Frustrating spins 1/2 on a 13-site fragment of the kagome lattice

All 13 sites have spin s = 1/2. H = Σ J Sᵢ·Sⱼ over 17 bonds:
J = 2 on 1–3, 2–4, 3–5, 4–8, 9–11, 9–12
J = 1 on 3–6, 4–7, 6–9, 7–9, 10–11, 12–13
J = x on 1–2, 5–6, 6–7, 7–8, 11–12
As x rises from 0, bound the first point x* at which the ground state's total spin changes.

Bounds are rounded outwards (lower ones down, upper ones up), and the intercepts and slopes of the states' lines are rounded up. Percentages come from the printed bounds.

Write H = A + xB. For x ≤ 0, Lieb–Mattis applies to the sublattices {1,2,5,6,7,8,11,12} and {3,4,9,10,13}, of spins 8×1/2 = 4 and 5×1/2 = 5/2, so S = 3/2. Let E be the lowest energy with S = 3/2, and F that of the other 6 sectors. Certified diagonalization (0.2 s) gives, at x = 0:
S | multiplets | energy ≥ | slope ⟨B⟩ ≤
1/2 | 429 | −7.490 | 0.324
3/2 | 572 | −7.579 | 0.944
5/2 | 429 | −7.194 | 1.042
7/2 | 208 | −6.289 | 1.066
9/2 | 65 | −2.908 | 1.215
The 2 sectors left out have energy ≥ 0.493.

Split B into solvable pieces, with S(…) summing spins:
  0.5 S₆·S(5,7) ≥ −0.5×(1/2)×(1 + 1) = −0.5; likewise S₇·S(6,8)
  S₁·S₂ ≥ −(1/2)×(1/2 + 1) = −0.75
  0.5 S₅·S₆ ≥ −0.5×(1/2)×(1/2 + 1) = −0.375; likewise S₇·S₈
  S₁₁·S₁₂ ≥ −(1/2)×(1/2 + 1) = −0.75
Pairs in several pieces get their full J: 2×0.5 = 1 on 5–6, 6–7 (and pairs equivalent by symmetry). So B ≥ −2×0.5 − 0.75 − 2×0.375 − 0.75 = −3.25. By Weyl, F ≥ −7.49 − 3.25x while E's state at x = 0 gives E ≤ −7.578 + 0.944x, so x* ≥ 0.088/4.194 ≥ 0.0209.

E and F are concave, so they lie above their chords and below their states' lines ⟨A⟩ + x⟨B⟩. The spin holds while one of E's lines is under F's chords, and has changed once one of F's lines is under E's chords. A coarse scan first finds the spin changed at x = 0.5, so start there.
x = 0.5: E ≥ −7.15 with line −7.511 + 0.724x, and F ≥ −7.376 (S = 1/2) with line −7.419 + 0.088x.
  −7.578 + 0.944x minus F's chord is −0.088 at 0 and 0.27 at 0.5, so x* ≥ 0.5×0.088/0.358 ≥ 0.122.
  S = 1/2's line from x = 0, −7.489 + 0.324x, minus E's chord is 0.09 at 0 and −0.177 at 0.5, so x* ≤ 0.5×0.09/0.267 ≤ 0.169.
x = 0.15: E ≥ −7.44 with line −7.575 + 0.904x, and F ≥ −7.445 (S = 1/2) with line −7.485 + 0.275x.
  −7.575 + 0.904x minus F's chord is −0.085 at 0 and 0.0056 at 0.15, so x* ≥ 0.15×0.085/0.0906 ≥ 0.1407.
  −7.485 + 0.275x minus E's chord is 0.094 at 0 and −0.00375 at 0.15, so x* ≤ 0.15×0.094/0.09775 ≤ 0.1443.
x = 0.142: E ≥ −7.4469 with line −7.5754 + 0.9057x, and F ≥ −7.4463 (S = 1/2) with line −7.4856 + 0.2774x.
  [0, 0.142] is safe: at worst, at 0.142, −7.4467 < −7.4463.
  −7.5754 + 0.9057x minus F's chord is −0.0004906 at 0.142 and 0.005455 at 0.15, so x* ≥ 0.142 + 0.008×0.0004906/0.0059456 ≥ 0.1426.
  −7.4856 + 0.2774x minus E's chord is 0.0006908 at 0.142 and −0.00399 at 0.15, so x* ≤ 0.142 + 0.008×0.0006908/0.0046808 ≤ 0.1432.
x = 0.1434: E ≥ −7.4456 with line −7.5753 + 0.9053x, and F ≥ −7.4459 (S = 1/2) with line −7.4855 + 0.2769x.
  −7.5754 + 0.9057x minus F's chord is −0.0004906 at 0.142 and 0.00037738 at 0.1434, so x* ≥ 0.142 + 0.0014×0.0004906/0.00086798 ≥ 0.1427.
  −7.4856 + 0.2774x minus E's chord is 0.0006908 at 0.142 and −0.00022084 at 0.1434, so x* ≤ 0.142 + 0.0014×0.0006908/0.00091164 ≤ 0.1431.

So 0.1427 ≤ x* ≤ 0.1431. The width is 0.28% of the lower end, and Weyl's bound reached 15% of that end. To first order in x, S = 1/2 would cross at (−7.49 + 7.579)/(0.944 − 0.324) ≈ 0.144. Classical spins start to cant near 0.158. Further diagonalization finds a ground state with S = 1/2 at x = 0.144, 0.5, 1, 1.5, 2, 3, 5 and 10.